An image state outside a metal in a pressing field

The image charge is 1, so v = 0.25/z. In atomic units H = −½ d²/dz² + V on the continuum z > 0, with a hard wall at 0 and V = −v + 0.0001z. Enclose E, the lowest level.

Bounds are rounded outwards (lower ones down, upper ones up), and coefficients so as to lower each tangent and raise the parabola; even an exact value may get a small safety margin. Gaps and percentages come from the printed numbers.

Since V ≥ −0.25/z, the Coulomb level with no nodes, n = 1, gives E ≥ −0.25²/(2·1²) = −1/32. V is convex in 1/z, so it lies above its tangent at z = 4.1, 0.00081 − 0.2517/z. Hence E ≥ 0.00081 − 0.2517²/(2·1²) ≥ −0.03087. V is concave in z², so it lies below the parabola −0.04317 + 0.0002024z² that touches at z = 8.6. Its frequency is ω = √0.0004048, so E ≤ −0.04317 + 1.5ω ≤ −0.01299.

The positive function ψ = z (z + 300)^(36) exp(−0.37z) has
  Hψ/ψ = V − 0.06845 + 0.25/z + 13.44/(z + 300) − 630/(z + 300)².
Interval arithmetic shows that this exceeds −0.0308 everywhere, so by Barta's theorem E does too.
Some values, each from the unrounded v:
z | V | tangent | parabola | Hψ/ψ
0.2 | −1.25 | −1.26 | −0.0432 | −0.0307
0.6 | −0.417 | −0.419 | −0.0431 | −0.0307
1 | −0.250 | −0.251 | −0.0430 | −0.0307
3 | −0.0830 | −0.0831 | −0.0413 | −0.0307
4 | −0.0621 | −0.0621 | −0.0399 | −0.0307
6 | −0.0411 | −0.0411 | −0.0359 | −0.0307
9 | −0.0269 | −0.0272 | −0.0268 | −0.0307
10 | −0.0240 | −0.0244 | −0.0229 | −0.0307
30 | −0.00533 | −0.00758 | 0.139 | −0.0305

Temple's E ≥ ⟨H⟩ − variance/(ρ − ⟨H⟩) needs a floor ρ under all but one level. The tangent at z = 15, with n = 2, gives 0.00299 − 0.2726²/(2·2²) ≥ −0.0063. That is used as ρ. The trial φ = z (1 − 0.02z)exp(−0.23z) has Hφ = z (−0.03065 + 0.000529z)exp(−0.23z) + (V + 0.25/z)φ, so ⟨H⟩ ≈ 0.031963 − 0.063207 + 0.000591 = −0.030653, the first term being kinetic, with variance 9.48e-9. Subtracting 9.48e-9/0.0244 gives E ≥ −0.03066.

Lehmann's and Ritz's bounds from z (1 + (α − 0.25)z)exp(−αz), with a geometric sequence of α chosen afresh in each row. The moments (uncertified) are Ritz's, and the variance is that of the mixture with the highest Temple bound. Gaps are relative to the last ⟨v⟩.
functions | first α | ratio | ⟨z⟩ | ⟨v⟩ | variance | lower | upper | gap/⟨v⟩ | seconds, given the α
1 | 0.23 | – | 5.91 | 0.0632 | 9.5e-9 | −0.03065376 | −0.03065336 | 6.3e-6 | 0.01
2 | 0.24 | 1.2 | 5.93 | 0.0631 | 3.1e-9 | −0.030653750 | −0.030653700 | 7.9e-7 | 0.01
3 | 0.28 | 1.2 | 5.93 | 0.0631 | 1.7e-10 | −0.0306537356 | −0.0306537334 | 3.5e-8 | 0.02

So −0.0306537356 ≤ E ≤ −0.0306537334. Half of the variance comes from z < 18 with one function, and from z < 16 with 3. Relative to ⟨v⟩, the earlier lower bounds fall short of the best upper one by 0.94% (Coulomb), 0.34% (tangent) and 0.23% (Barta).

Some low levels:
level | tangent | parabola | lower | upper
1 | −0.03087 | −0.01299 | −0.030654 | −0.030653
2 | −0.0063 | 0.00136 | −0.005545 | −0.005544
3 | −0.00041 | 0.005957 | 0.001050 | 0.001051
4 | 0.00273 | 0.009156 | 0.004908 | 0.004909